Ground-state bootstrap of a ring of double wells with one diagonal

On the whole of ℝ⁴, with ħ = 1, H = ½(p_x² + p_y² + p_z² + p_w²) + V and
  V = −0.5(x² + y² + z² + w²) + (x⁴ + y⁴ + z⁴ + w⁴) + (x²w² + x²y²) + 0.5(x²z² + y²z² + z²w²).
Bound the ground energy E₀ on both sides.

Bounds, including derived ones, are rounded outwards (lower ones down, upper ones up). Widths, growth factors and percentages come from the printed numbers, and keep two significant digits.

Expanded, V = x⁴ + x²y² + 0.5x²z² + x²w² + y⁴ + 0.5y²z² + z⁴ + 0.5z²w² + w⁴ − 0.5x² − 0.5y² − 0.5z² − 0.5w². The ground state is invariant under w → −w, z → −z, y → −y, x → −x and (y, w) → (w, y). The partial derivatives of V are
  V_x = 4x³ + 2xy² + xz² + 2xw² − x
  V_y = 2x²y + 4y³ + yz² − y
  V_z = x²z + y²z + 4z³ + zw² − z
  V_w = 2x²w + z²w + 4w³ − w
Stationarity, ⟨[H, O]⟩ = 0, gives
  O = xp_x: ⟨p_x²⟩ = 4⟨x⁴⟩ + 2⟨x²y²⟩ + ⟨x²z²⟩ + 2⟨x²w²⟩ − ⟨x²⟩
  O = yp_y: ⟨p_y²⟩ = 2⟨x²y²⟩ + 4⟨y⁴⟩ + ⟨y²z²⟩ − ⟨y²⟩
  O = zp_z: ⟨p_z²⟩ = ⟨x²z²⟩ + ⟨y²z²⟩ + 4⟨z⁴⟩ + ⟨z²w²⟩ − ⟨z²⟩
So E₀ = ⟨ε⟩, with ε = 3x⁴ + 3x²y² + 1.5x²z² + 3x²w² + 3y⁴ + 1.5y²z² + 3z⁴ + 1.5z²w² + 3w⁴ − x² − y² − z² − w².

Every state has ⟨O†O⟩ ≥ 0, and the ground state also has ⟨O†[H, O]⟩ ≥ 0, as O cannot lower its energy. For O = ∂_x + W, with a polynomial W, these are ⟨P⟩ ≥ 0 and ⟨N⟩ ≥ 0, where
  P = xV_x + W² − W_x, N = ½V_xx − 2WV_x + 0.5|∇W|², and likewise in the other variables.

From below:
  O = ∂_x + 1.5x: P₁ = 4x⁴ + 2x²y² + x²z² + 2x²w² + 1.25x² − 1.5
  O = ∂_y + 1.3y: P₂ = 2x²y² + 4y⁴ + y²z² + 0.69y² − 1.3
  O = ∂_z + 1.3z: P₃ = x²z² + y²z² + 4z⁴ + z²w² + 0.69z² − 1.3
  O = ∂_w + 1.3w: P₄ = 2x²w² + z²w² + 4w⁴ + 0.69w² − 1.3
  ε − 0.5P₁ − 0.5P₂ − 0.5P₃ − 0.5P₄ = x⁴ + x²y² + 0.5x²z² + x²w² + y⁴ + 0.5y²z² + z⁴ + 0.5z²w² + w⁴ − 1.625x² − 1.345y² − 1.345z² − 1.345w² + 2.7
This equals 1.6 + vᵀGv, where the positive pivots of G's Gaussian elimination show that it is a sum of squares:
  v = (w², z², y², x², 1), G = [1, 0.25, 0, 0.5, −0.6725; 0.25, 1, 0.25, 0.25, −0.6725; 0, 0.25, 1, 0.5, −0.6725; 0.5, 0.25, 0.5, 1, −0.8125; −0.6725, −0.6725, −0.6725, −0.8125, 1.1], pivots ≈ 1.0, 0.94, 0.93, 0.50, 0.027
Hence E₀ ≥ 1.6.

From above:
  O = ∂_x + 2.5x: N₅ = −20x⁴ − 10x²y² − 5x²z² − 10x²w² + 11x² + y² + 0.5z² + w² + 2.625
  O = ∂_y + 2.6y: N₆ = −10.4x²y² − 20.8y⁴ − 5.2y²z² + x² + 11.2y² + 0.5z² + 2.88
  O = ∂_z + 2.6z: N₇ = −5.2x²z² − 5.2y²z² − 20.8z⁴ − 5.2z²w² + 0.5x² + 0.5y² + 11.2z² + 0.5w² + 2.88
  O = ∂_w + 2.6w: N₈ = −10.4x²w² − 5.2z²w² − 20.8w⁴ + x² + 0.5z² + 11.2w² + 2.88
  −ε − 0.2N₅ − 0.2N₆ − 0.2N₇ − 0.2N₈ = x⁴ + 1.08x²y² + 0.54x²z² + 1.08x²w² + 1.16y⁴ + 0.58y²z² + 1.16z⁴ + 0.58z²w² + 1.16w⁴ − 1.7x² − 1.54y² − 1.54z² − 1.54w² − 2.253
This equals −3.5 + vᵀGv:
  v = (w², z², y², x², 1), G = [1.16, 0.29, 0, 0.54, −0.77; 0.29, 1.16, 0.29, 0.27, −0.77; 0, 0.29, 1.16, 0.54, −0.77; 0.54, 0.27, 0.54, 1, −0.85; −0.77, −0.77, −0.77, −0.85, 1.247], pivots ≈ 1.2, 1.1, 1.1, 0.50, 0.043
Hence E₀ ≤ 3.5.

Give weight 1 to x, y, z and w and weight 2 to each momentum. Both conditions, for all O up to a total weight, and stationarity, for products of two such O, form a semidefinite program in the moments. Its least and greatest ⟨H⟩ bound E₀, and its duals are checked exactly. The width between the bounds is relative to the zero-point energy, E₀ − min V ≈ 2.52.

constraints | free moments | lower | upper | width | seconds
⟨V⟩ with position moments only | 10 | −0.1429 | none | — | 0.07
weight 2, without ⟨O†[H, O]⟩ ≥ 0 | 10 | 1.62 | none | — | 0.1
weight 2 (19 operators) | 10 | 1.62 | 3.36 | 0.69 | 0.1
weight 3 (55 operators) | 27 | 2.3692 | 2.49 | 0.048 | 0.6
weight 4 (140 operators) | 60 | 2.377973 | 2.3801 | 8.4×10⁻⁴ | 2
weight 5 (316 operators) | 127 | 2.37803411 | 2.3780379 | 1.5×10⁻⁶ | 9
weight 6 (660 operators) | 245 | 2.37803442 | 2.37803446 | 1.6×10⁻⁸ | 110

Trial states give E₀ ≤ 2.3840 (Hartree product) and E₀ ≤ 2.37803446 (15 oscillator states a variable). The bootstrap's upper bound passes the first at weight 4.

With constraints left out at weight 4, each bound's distance from the opposite end of the best interval, [2.37803442, 2.37803446], grows by the factor in brackets:

restriction | lower | upper
momenta appear in no product | 2.356 (×360) | 3.36 (×480)
no O above weight 2 mixes variables | 2.326 (×850) | 2.51 (×64)
no O above weight 2 mixes three variables | 2.377966 (×1.1) | 2.3803 (×1.1)
no O of weight 4 acts on x | 2.3756 (×40) | 2.421 (×21)
no O of weight 4 acts on y or w | 2.3727 (×87) | 2.451 (×35)

The same constraints bound other means. The further columns are uncertified.

mean of | certified at weight 4 | a loose optimum at weight 2, without ⟨O†[H, O]⟩ ≥ 0 | Hartree product state
x² | [0.27353, 0.27450] | 0.33 | 0.27
y² | [0.2932, 0.2945] | 0.39 | 0.29
z² | [0.2920, 0.2932] | 0.39 | 0.29
x²y² | [0.07612, 0.07688] | 0.13 | 0.080
z²w² | [0.08318, 0.08418] | 0.15 | 0.086
y²w² | [0.0860, 0.0874] | 0.15 | 0.086
x⁴ | [0.20513, 0.20591] | 0.11 | 0.20
p_x² | [0.9317, 0.9329] | 0.76 | 0.94

The covariance of x² and y² is in [−0.0048, −0.0033], so they are anticorrelated. The variance of x is at least 0.273, so the dipole sum rule makes its polarizability at least 4 × 0.273² ≥ 0.298. A Gaussian with variances 0.26, 0.28, 0.28 and 0.28 gives E₀ ≤ 2.4389, above the best upper bound by 2.4% of the zero-point energy.